Zero-energy scattering off a soft barrier

(a) In three dimensions H = −∇² + V (ħ²/2m = 1), with V = 6 + 18r − 24r² for r < 1 and V = 0 beyond. The regular zero-energy solution with ℓ = 0 has the radial part 1 − a/r outside. Enclose a.
(b) The regular zero-energy solution with ℓ = 1 has the radial part r(1 − a/r³) outside. The rest is as in (a).
(c) The regular zero-energy solution with ℓ = 2 has the radial part r²(1 − a/r⁵) outside. The rest is as in (a).

Bounds are rounded outwards (lower ones down, upper ones up). Gaps and percentages come from the rounded numbers as printed.

(a) Write that part as f. Then f + Kf = 1, where K takes each rⁿ in Vf to (n + 3 − rⁿ⁺²)/((n + 2)(n + 3)). K is positive for the product (f, g) = ∫Vfg r²dr, and a = (1, (1 + K)⁻¹1). The Born terms are mₖ = (1, Kᵏ1).

m₀ = (1, 1) = 2 + 9/2 − 24/5 = 17/10. As K ≥ 0, a ≤ 17/10 = 1.7.

K1 = 3 − r² − 3r³/2 + 6r⁴/5, so m₁ = (1, K1) = 6 + 27/2 − 78/5 − 9/2 + 3/5 + 36/5 − 16/5 = 4. Schwinger's a ≥ 2(1, g) − (g, (1 + K)g) with constant g gives a ≥ m₀²/(m₀ + m₁) = (17/10)²/(57/10) = 289/570 > 0.5070.

m₂ = (K1, K1) = 18 + 81/2 − 252/5 − 27 + 156/35 + 477/10 − 479/30 − 963/100 − 1314/275 + 234/25 − 864/325 = 115121/12012. The same step on m₀ − a = (1, K(1 + K)⁻¹1) gives a ≤ m₀ − m₁²/(m₁ + m₂) = 17/10 − 4²/(163169/12012) < 0.5222.

So 0.5070 ≤ a ≤ 0.5222, a gap of 2.9% of a itself. Numerically (uncertified) a ≈ 0.51932. On the same scale the lower bound misses it by 2.4%, and the upper bounds 1.7000 and 0.5222 by 227% and 0.55%. The partial sums of the Born series Σ(−1)ᵏmₖ are 1.70, −2.30 and 7.28, and it diverges, since its terms have begun to grow.

(b) Write that part as rf. Then f + Kf = 1, where K takes each rⁿ in Vf to ((n + 5)/3 − rⁿ⁺²)/((n + 2)(n + 5)). K is positive for the product (f, g) = (1/3)∫Vfg r⁴dr, and a = (1, (1 + K)⁻¹1).

m₀ = (1, 1) = 2/5 + 1 − 8/7 = 9/35. As K ≥ 0, a ≤ 9/35 < 0.25715.

K1 = 1 − 3r²/5 − r³ + 6r⁴/7, so m₁ = (1, K1) = 2/5 + 1 − 46/35 − 7/10 + 2/35 + 46/35 − 48/77 = 103/770. Schwinger's a ≥ 2(1, g) − (g, (1 + K)g) with constant g gives a ≥ m₀²/(m₀ + m₁) = (9/35)²/(43/110) = 1782/10535 > 0.16915.

m₂ = (K1, K1) = 2/5 + 1 − 52/35 − 7/5 + 34/175 + 2699/875 − 1654/1925 − 11/10 − 2104/3185 + 444/343 − 96/245 = 931311/12262250. The same step on m₀ − a = (1, K(1 + K)⁻¹1) gives a ≤ m₀ − m₁²/(m₁ + m₂) = 9/35 − (103/770)²/(1285793/6131125) < 0.17183.

So 0.16915 ≤ a ≤ 0.17183, a gap of 1.6% of a itself. Numerically (uncertified) a ≈ 0.171533. On the same scale the lower bound misses it by 1.4%, and the upper bounds 0.25715 and 0.17183 by 50% and 0.17%. The partial sums of the Born series Σ(−1)ᵏmₖ are 0.257, 0.123 and 0.199.

(c) Write that part as r²f. Then f + Kf = 1, where K takes each rⁿ in Vf to ((n + 7)/5 − rⁿ⁺²)/((n + 2)(n + 7)). K is positive for the product (f, g) = (1/5)∫Vfg r⁶dr, and a = (1, (1 + K)⁻¹1).

m₀ = (1, 1) = 6/35 + 9/20 − 8/15 = 37/420. As K ≥ 0, a ≤ 37/420 < 0.08810.

K1 = 3/5 − 3r²/7 − 3r³/4 + 2r⁴/3, so m₁ = (1, K1) = 18/175 + 27/100 − 66/175 − 171/700 + 1/70 + 1/2 − 16/65 = 89/4550. Schwinger's a ≥ 2(1, g) − (g, (1 + K)g) with constant g gives a ≥ m₀²/(m₀ + m₁) = (37/420)²/(2939/27300) > 0.07208.

m₂ = (K1, K1) = 54/875 + 81/500 − 228/875 − 513/1750 + 501/13475 + 141/196 − 23697/127400 − 1209/3920 − 127/630 + 2/5 − 32/255 = 434587/85765680. The same step on m₀ − a = (1, K(1 + K)⁻¹1) gives a ≤ m₀ − m₁²/(m₁ + m₂) = 37/420 − (89/4550)²/(10561007/428828400) < 0.07256.

So 0.07208 ≤ a ≤ 0.07256, a gap of 0.66% of a itself. Numerically (uncertified) a ≈ 0.072526. On the same scale the lower bound misses it by 0.61%, and the upper bounds 0.08810 and 0.07256 by 21% and 0.047%. The partial sums of the Born series Σ(−1)ᵏmₖ are 0.0881, 0.0685 and 0.0736.